The mean square radius and mean inverse radius of a valence electron in Hellmann's pseudopotential, for l = 1

One particle moves in the 3D continuum with H = −½∇² + V, where V = −1/r + exp(−2r)/r. Its lowest state with angular momentum l = 1 is ψ, with energy E₀. Enclose the mean square radius ⟨r²⟩ and the mean inverse radius ⟨1/r⟩, using trial functions that are r exp(−κr) times a polynomial of n terms. Bounds are rounded outwards. Widths are taken from the printed bounds; other table entries, intermediate steps and diagnostics use unrounded values.

The bound τ is rounded up, except where it multiplies another number. The table's energies E are rounded up too.

The core term is positive, so V ≥ −1/r, and the second l = 1 level is at least that Coulomb problem's, β = −1/18.

Take the radial trial function φ = (1 + r/4)g, with g = r exp(−3r/5). Averages over the density g²r² are [rᵏ exp(−μr)] = (324/3125)(k + 4)!/(6/5 + μ)^(k + 5). Hφ = hg, with h = −3/(10r) + 1/50 − 9r/200 + (1/r + 1/4) exp(−2r). The squared norm is 1 + 25/12 + 125/96 = 421/96, while [(1 + r/4)h] ≈ −9/100 − 11/200 − 1/6 − 15/64 + 243/40960 + 243/65536 + 0.0007241964 ≈ −0.535677 and [h²] ≈ 0.0659251. So E ≈ −0.12215, which before rounding leaves the variance σ² ≈ 0.00011228. By Temple and Eckart, φ's angle to ψ has tan θ ≤ τ = σ/(β − E) = 0.010596/0.066594 ≈ 0.15912.

A small angle alone does not bound an unbounded A. But expanding ⟨ψ|A|φ⟩ about either state shows that their means differ by at most τ(Δ + Δ_ψ), where Δ and Δ_ψ are the standard deviations of A in φ and ψ. For A = r², φ has ⟨A⟩ = 114250/3789 ≈ 30.15 and ⟨A²⟩ = 6059375/3789, so Δ = 26.27. The gap limits ψ's spread: Aψ's excited part has the energy ½⟨A′²⟩, so Δ_ψ² ≤ ⟨A′²⟩/(2(β − E)) = 30.03⟨r²⟩. The unknown X = ⟨r²⟩ then obeys X ≤ 34.33 + 0.8720√X, so X ≤ 39.84. From below, A ≥ 0 is enough (Weinhold): ⟨A⟩ ≥ ⟨ψ|A|φ⟩²/30.15 ≥ (30.15 − 0.1591×26.27)²/(30.15(1 + τ²)) ≈ 21.82.

For A = 1/r, φ has ⟨A⟩ = 509/2105 ≈ 0.2418 and ⟨A²⟩ = 798/10525, so Δ = 0.1317. For l = 1, the kinetic energy T obeys T/2 − 1/r ≥ −1/4, so T ≤ 2(H + 1/4), and Hardy's 1/r² ≤ 8T/9 gives Δ_ψ² ≤ 0.2273 − ⟨A⟩² ≤ 0.4343², with the lower bound found next. So ⟨A⟩ ≤ 0.2418 + 0.1591×(0.1317 + 0.4343) ≈ 0.3319. From below, A ≥ 0 is enough (Weinhold): ⟨A⟩ ≥ ⟨ψ|A|φ⟩²/0.2418 ≥ (0.2418 − 0.1591×0.1317)²/(0.2418(1 + τ²)) ≈ 0.1967.

Each row takes the round κ with the least τ, in a range set by a numerical estimate of ⟨r⟩, with round coefficients up to n = 2 and Ritz vectors beyond, all evaluated in exact rationals. The times leave out the search:
n | κ | ms | E | σ | τ | ⟨r²⟩ in φ | in ψ | ⟨1/r⟩ in φ | in ψ
1 | 2/5 | 0.3 | −0.118667 | 0.0197 | 0.312 | 46.88 | [21.5, 75.8] | 0.2000 | [0.122, 0.382]
2 | 3/5 | 1 | −0.122149 | 0.0106 | 0.160 | 30.15 | [21.8, 39.9] | 0.2418 | [0.196, 0.332]
3 | no smaller τ found | – | – | – | – | – | – | – | –
4 | 3/4 | 3 | −0.122255 | 0.00332 | 0.0498 | 31.18 | [28.4, 34.2] | 0.2408 | [0.227, 0.269]
6 | 4/5 | 6 | −0.122286 | 0.000606 | 0.00908 | 31.68 | [31.1, 32.3] | 0.2402 | [0.2378, 0.2453]
8 | 4/5 | 7 | −0.122287 | 8.28×10⁻⁵ | 0.00125 | 31.71 | [31.63, 31.79] | 0.2402 | [0.2398, 0.2409]
12 | 2/3 | 14 | −0.122287 | 7.04×10⁻⁵ | 0.00106 | 31.71 | [31.64, 31.78] | 0.24022 | [0.23993, 0.24080]

The last intervals are 0.44% and 0.36% of their middles wide. Finite differences (uncertified) give ⟨r²⟩ = 31.71 and ⟨1/r⟩ = 0.2402, and the rest of the spectrum from −0.0547, so β keeps 99% of the gap. The worked φ's true tan θ is 0.034, against 0.16. For ⟨r²⟩, the true Δ_ψ is 29.1, against the last row's bound of 30.9.